One qubit and two modes with anisotropic and transverse coupling

With Pauli matrices X, Y, Z and untruncated oscillators a and b, in units of a's quantum,
H = 1.5Z + a†a + b†b + [(0.6X − 0.3iY)a† + h.c.] + 0.5X(b + b†).
Bound the ground energy E from below, by sums of squares and by constraints on the ground state's moments.

Bounds are rounded outwards (lower ones down, upper ones up). Gaps and percentages come from the printed numbers, unless stated otherwise.

H is real and commutes with Z(−1)^(a†a + b†b). A Ritz state with up to 8 quanta gives E ≤ −1.60877142, which is S ≈ 0.109 below the uncoupled level at −1.500. Dropping the squares A†A with A = 0.6X − 0.3iY + a and A†A with A = 0.5X + b leaves −0.7 + 1.14Z, so E ≥ −1.8400, a gap of 2.1 S.

Any other squares A†A may be dropped too, if what remains acts on the qubit alone. Letting A combine a, a†, b, b† and qubit operators of the same symmetry gives −1.6154, closing 97% of that gap. Further terms in A, the best pair first:
Zb and Zb†: −1.6108, 99% closed (in their place, the pair with Za would reach about −1.6124).
Za and Za†: −1.60977, 99.6% closed.

Pruned and rounded, such a certificate is H = R + Σ Qᵢⱼvᵢ†vⱼ, with Q positive semidefinite and given by its lower triangle:
v = (X, iY, a, a†, b, b†),
Q = [0.879; −0.75, 0.665; 0.511, −0.395, 0.975; 0.089, −0.095, 0, 0.025; 0.327, −0.166, −0.032, −0.043, 0.95; 0.173, −0.166, 0.043, 0.032, 0, 0.05].
Expanding reproduces H's terms with oscillators, here up to adjoints:
Xa: 0.511 + 0.089 = 0.6
iYa: 0.395 − 0.095 = 0.3
Xb: 0.327 + 0.173 = 0.5
a†a: 0.975 + 0.025 = 1
b†b: 0.95 + 0.05 = 1
iYb: 0.166 − 0.166 = 0
ab: 0.043 − 0.043 = 0
b†a: −0.032 + 0.032 = 0
What remains is R = −1.619, so E ≥ −1.619. This short version closes 96% of the first gap.

Allowing every A that is linear in the oscillators is the same as minimizing ⟨H⟩ over moments of degree 2 with all ⟨A†A⟩ ≥ 0, and gives −1.60977. An eigenstate also has ⟨[H, O]⟩ = 0, which that optimum violates. Of the most violated cases, these four gain most, with shares from unrounded bounds:
[H, Xb] = −0.5 − Xb + 3iYb + 0.6(Zab − Za†b) has the mean 0.0037. Imposed alone, it closes under 1% of what is left.
[H, Xa] = −0.6 − 0.3Z − Xa + 3iYa + 0.6(Za² − Za†a) has the mean 0.0035. Imposed alone, it closes under 1% of what is left.
[H, iYb] = −0.5Z + 3Xb − iYb − 1.2(Zab + Za†b) − Zb² − Zb†b has the mean 0.0036. Imposed alone, it closes under 1% of what is left.
[H, iYa] = −0.3 − 0.6Z + 3Xa − iYa − 1.2(Za² + Za†a) − Zab − Zb†a has the mean 0.0035. Imposed alone, it closes under 1% of what is left.
A ground state has ⟨O†[H, O]⟩ ≥ 0 as well, since O cannot lower its energy. The cases that limit the fourth moments are
O = a²: ⟨1.2Xa†²a − 0.6iYa†²a + 2a†²a²⟩ ≤ 0.
O = ab: ⟨0.5Xa†b†a + 0.6Xa†b†b − 0.3iYa†b†b + 2a†b†ab⟩ ≤ 0.
O = b²: ⟨Xb†²b + 2b†²b²⟩ ≤ 0.

In the table O runs over the products whose commutator fits the degree, and ⟨Oᵢ†[H, Oⱼ]⟩ is a positive matrix.
constraints | moments | lower bound | gap/S | time
degree 2: squares | 17 | −1.60977 | 0.0092 | 10 ms
and [H, O] | 17 | −1.60921 | 0.0040 | 10 ms
and O†[H, O] | 17 | −1.60921 | 0.0040 | 20 ms
degree 4: squares alone | 75 | −1.60977 | 0.0092 | 50 ms
and O†[H, O] for O = a², ab, b² | 75 | −1.6087794 | 7.3e-5 | 50 ms
and [H, O] | 75 | −1.6087751 | 3.4e-5 | 50 ms
and O†[H, O] | 75 | −1.60877144* | 1.8e-7 | 80 ms
*Proved, but the solver was too inaccurate to tell whether these constraints give more.
Squares of degree 4 alone gain nothing, as their quartic terms cannot cancel. The solver's residuals are bounded with the ground state's ‖aᵏψ‖ ≤ 0.9ᵏ and ‖bᵏψ‖ ≤ 0.5ᵏ, which follow from taking those powers for O. Maximizing ⟨H⟩ under the last row's constraints gives E ≤ −1.6087714 with no trial state.

With ⟨H⟩ held below the Ritz bound, the sixth row encloses these moments of the equal mixture of ground states:
moment | first row's optimum (uncertified) | proved
⟨Z⟩ | −0.930 | [−0.9324, −0.9323]
⟨Xa⟩ | −0.134 | [−0.1303, −0.1302]
⟨iYa⟩ | 0.081 | [0.0802, 0.0803]
⟨Xb⟩ | −0.176 | [−0.1723, −0.1722]
⟨a²⟩ | 0.105 | [0.1022, 0.1023]
⟨a†a⟩ | 0.033 | [0.0307, 0.0309]
⟨b†b⟩ | 0.042 | [0.0394, 0.0395]